Casimir bounds for a Heisenberg magnet in a field on an infinite chain of corner-sharing tetrahedra

Site i has spin sᵢ and spin vector Sᵢ (ħ = 1). H is the sum of h over all shifts of the site numbers by multiples of 3. Enclose the ground-state energy per cell, e₀, for
  h = S₁·S₂ + S₁·S₃ + 3S₁·S₄ + 3S₂·S₃ + 2S₂·S₄ + 2S₃·S₄ − 13(S₁ᶻ + S₂ᶻ + S₃ᶻ), with spin 1/2 on site 1; 5/2 on sites 2 and 3

Bounds are rounded outwards (lower ones down, upper ones up). Percentages come from the rounded numbers as printed.

Giving each term its own lowest eigenvalue, e₀ ≥ −221/2. Larger blocks can do better, and the addition of angular momenta solves some of them. Translates of a term count as the same term.

If the spins of two groups of sites add up to p ≥ q, the scalar product of their spin vectors is at least −q(p + 1). Two groups of sites whose spins add up to p and q have, at total spin S, a scalar product of at least [S(S+1) − p(p+1) − q(q+1)]/2. When a block's field μ equals one of its allowed values of S, S(S+1)/2 − μS is least there. Allowing single bonds to take shares of the field, write h as the sum of the left sides in
  3[S₄·S₁ − (S₁ + S₄)ᶻ] ≥ 3[(2 − 2·(3/4))/2 − 1] = −9/4
  (5/6)S₄·S₂ ≥ −(5/6)·(1/2)·(7/2) = −35/24
  (7/6)[S₄·S₂ − 3(S₂ + S₄)ᶻ] ≥ (7/6)[(12 − 3/4 − 35/4)/2 − 9] = −217/24
  (11/6)S₄·S₃ ≥ −(11/6)·(1/2)·(7/2) = −77/24
  (1/6)[S₄·S₃ − 3(S₃ + S₄)ᶻ] ≥ (1/6)[(12 − 3/4 − 35/4)/2 − 9] = −31/24
  S₁·S₂ ≥ −(1/2)·(7/2) = −7/4
  S₁·S₃ − 3(S₁ + S₃)ᶻ ≥ (12 − 3/4 − 35/4)/2 − 9 = −31/4
  (5/2)[S₂·S₃ − 3(S₂ + S₃)ᶻ] ≥ (5/2)[(12 − 2·(35/4))/2 − 9] = −235/8
  (1/2)[S₂·S₃ − 4(S₂ + S₃)ᶻ] ≥ (1/2)[(20 − 2·(35/4))/2 − 16] = −59/8
The shared terms add up: −3·2 − (7/6)·3 − (1/6)·3 − 1·3 = −13 for S₁ᶻ; 5/6 + 7/6 = 2 for S₂·S₄; −(7/6)·3 − (5/2)·3 − (1/2)·4 = −13 for S₂ᶻ; 11/6 + 1/6 = 2 for S₃·S₄; −(1/6)·3 − 1·3 − (5/2)·3 − (1/2)·4 = −13 for S₃ᶻ; 5/2 + 1/2 = 3 for S₂·S₃. So e₀ ≥ −127/2 = −63.5.

Allowing stars (a site with some of its neighbours), write h as the sum of the left sides in
  (15/11)[S₂·S₃ − 4(S₂ + S₃)ᶻ] ≥ (15/11)[(20 − 2·(35/4))/2 − 16] = −885/44
  (23/22)S₄·(S₁ + S₇) ≥ −(23/22)·(1/2)·2 = −23/22
  (2/11)S₄·(S₁ + S₂ + S₃ + S₇) ≥ −(2/11)·(1/2)·7 = −7/11
  (3/11)S₄·(S₁ + S₂ + S₃ + S₅ + S₆ + S₇) ≥ −(3/11)·(1/2)·12 = −18/11
  (8/11)[S₂·(S₁ + S₄) − (5/2)(S₁ + S₂ + S₄)ᶻ] ≥ (8/11)[(35/4 − 35/4 − 2)/2 − 25/4] = −58/11
  (9/11)[S₂·(S₃ + S₄) − (7/2)(S₂ + S₃ + S₄)ᶻ] ≥ (9/11)[(63/4 − 35/4 − 12)/2 − 49/4] = −531/44
  (8/11)[S₃·(S₁ + S₄) − (5/2)(S₁ + S₃ + S₄)ᶻ] ≥ −58/11
  (9/11)[S₃·(S₂ + S₄) − (7/2)(S₂ + S₃ + S₄)ᶻ] ≥ −531/44
Here 15/11 + 9/11 + 9/11 = 3 for S₂·S₃; −(15/11)·4 − (8/11)·(5/2) − (9/11)·(7/2) − (9/11)·(7/2) = −13 for S₂ᶻ; −(15/11)·4 − (9/11)·(7/2) − (8/11)·(5/2) − (9/11)·(7/2) = −13 for S₃ᶻ; (23/22)·2 + (2/11)·2 + (3/11)·2 = 3 for S₁·S₄; 2/11 + 3/11 + 8/11 + 9/11 = 2 for S₂·S₄, S₃·S₄; 3/11 + 8/11 = 1 for S₁·S₂, S₁·S₃; −(8/11)·5 − (9/11)·(7/2) − (8/11)·5 − (9/11)·(7/2) = −13 for S₁ᶻ. So e₀ ≥ −2557/44 ≥ −58.1137.

Over all pairs of a group with total spin S, Σ Sᵢ·Sⱼ = [S(S+1) − Σ sᵢ(sᵢ+1)]/2. Allowing fully connected groups, write h as the sum of the left sides in
  (3/4)[S₂·S₃ − 4(S₂ + S₃)ᶻ] ≥ (3/4)[(20 − 2·(35/4))/2 − 16] = −177/16
  (1/4)[S₂·S₃ − 5(S₂ + S₃)ᶻ] ≥ (1/4)[(30 − 2·(35/4))/2 − 25] = −75/16
  S₄·(S₁ + S₇) ≥ −(1/2)·2 = −1
  (3/4)[S₁·S₂ + S₁·S₃ + S₁·S₄ + S₂·S₃ + S₂·S₄ + S₃·S₄ − 4(S₁ + S₂ + S₃ + S₄)ᶻ] ≥ (3/4)[(20 − 2·(3/4) − 2·(35/4))/2 − 16] = −93/8
  (1/4)[S₁·S₂ + S₁·S₃ + S₁·S₄ + S₂·S₃ + S₂·S₄ + S₃·S₄ − 5(S₁ + S₂ + S₃ + S₄)ᶻ] ≥ (1/4)[(30 − 2·(3/4) − 2·(35/4))/2 − 25] = −39/8
  S₂·S₃ + S₂·S₄ + S₃·S₄ − (9/2)(S₂ + S₃ + S₄)ᶻ ≥ (99/4 − 2·(35/4) − 3/4)/2 − 81/4 = −17
Here 3/4 + 1/4 + 3/4 + 1/4 + 1 = 3 for S₂·S₃; −(3/4)·4 − (1/4)·5 − (3/4)·4 − (1/4)·5 − 1·(9/2) = −13 for S₂ᶻ, S₃ᶻ; 1·2 + 3/4 + 1/4 = 3 for S₁·S₄; 3/4 + 1/4 = 1 for S₁·S₂, S₁·S₃; 3/4 + 1/4 + 1 = 2 for S₂·S₄, S₃·S₄; −(3/4)·8 − (1/4)·10 − 1·(9/2) = −13 for S₁ᶻ. So e₀ ≥ −201/4 = −50.25. Allowing bipartite blocks (two groups with every bond between them) gains nothing.

For an upper bound, take the state, repeated every six sites, with
  S₃ and S₂ coupled to spin 4 up, with scalar product 5/4 and ⟨S₂ᶻ⟩ = ⟨S₃ᶻ⟩ = 2
  S₅ + S₁₀ (spin 3) and S₇ coupled to spin 5/2 up, with scalar product −2 and ⟨S₅ᶻ⟩ = 50/21, ⟨S₇ᶻ⟩ = −5/14, ⟨S₁₀ᶻ⟩ = 10/21
  S₆ᶻ = 5/2
The moments follow from a rule: if spins p and q are coupled to total spin S with Sᶻ = S, the first has the mean z component [S(S+1) + p(p+1) − q(q+1)]/(2S + 2). In a group of sites at its largest spin p, Sᵢ acts as sᵢ/p times the group's spin, and an inner bond gives sᵢsⱼ. A bond between separate factors of the state gives ⟨Sᵢᶻ⟩⟨Sⱼᶻ⟩. Two cells give e₀ ≤ [(−5/14)·2 + (−5/14)·2 + 3·(−1/3) + 3·(5/4) + 2·2·(10/21) + 2·2·(10/21) + (10/21)·(50/21) + (10/21)·(5/2) + 3·(10/21)·(−5/14) + 3·(50/21)·(5/2) + 2·(−5/3) + 2·(5/2)·(−5/14) − 13·9]/2 ≤ −48.6584.

Hence −50.25 ≤ e₀ ≤ −48.6584, a gap of 3.3% of the trial energy's depth below the spectrum's mean (at 0).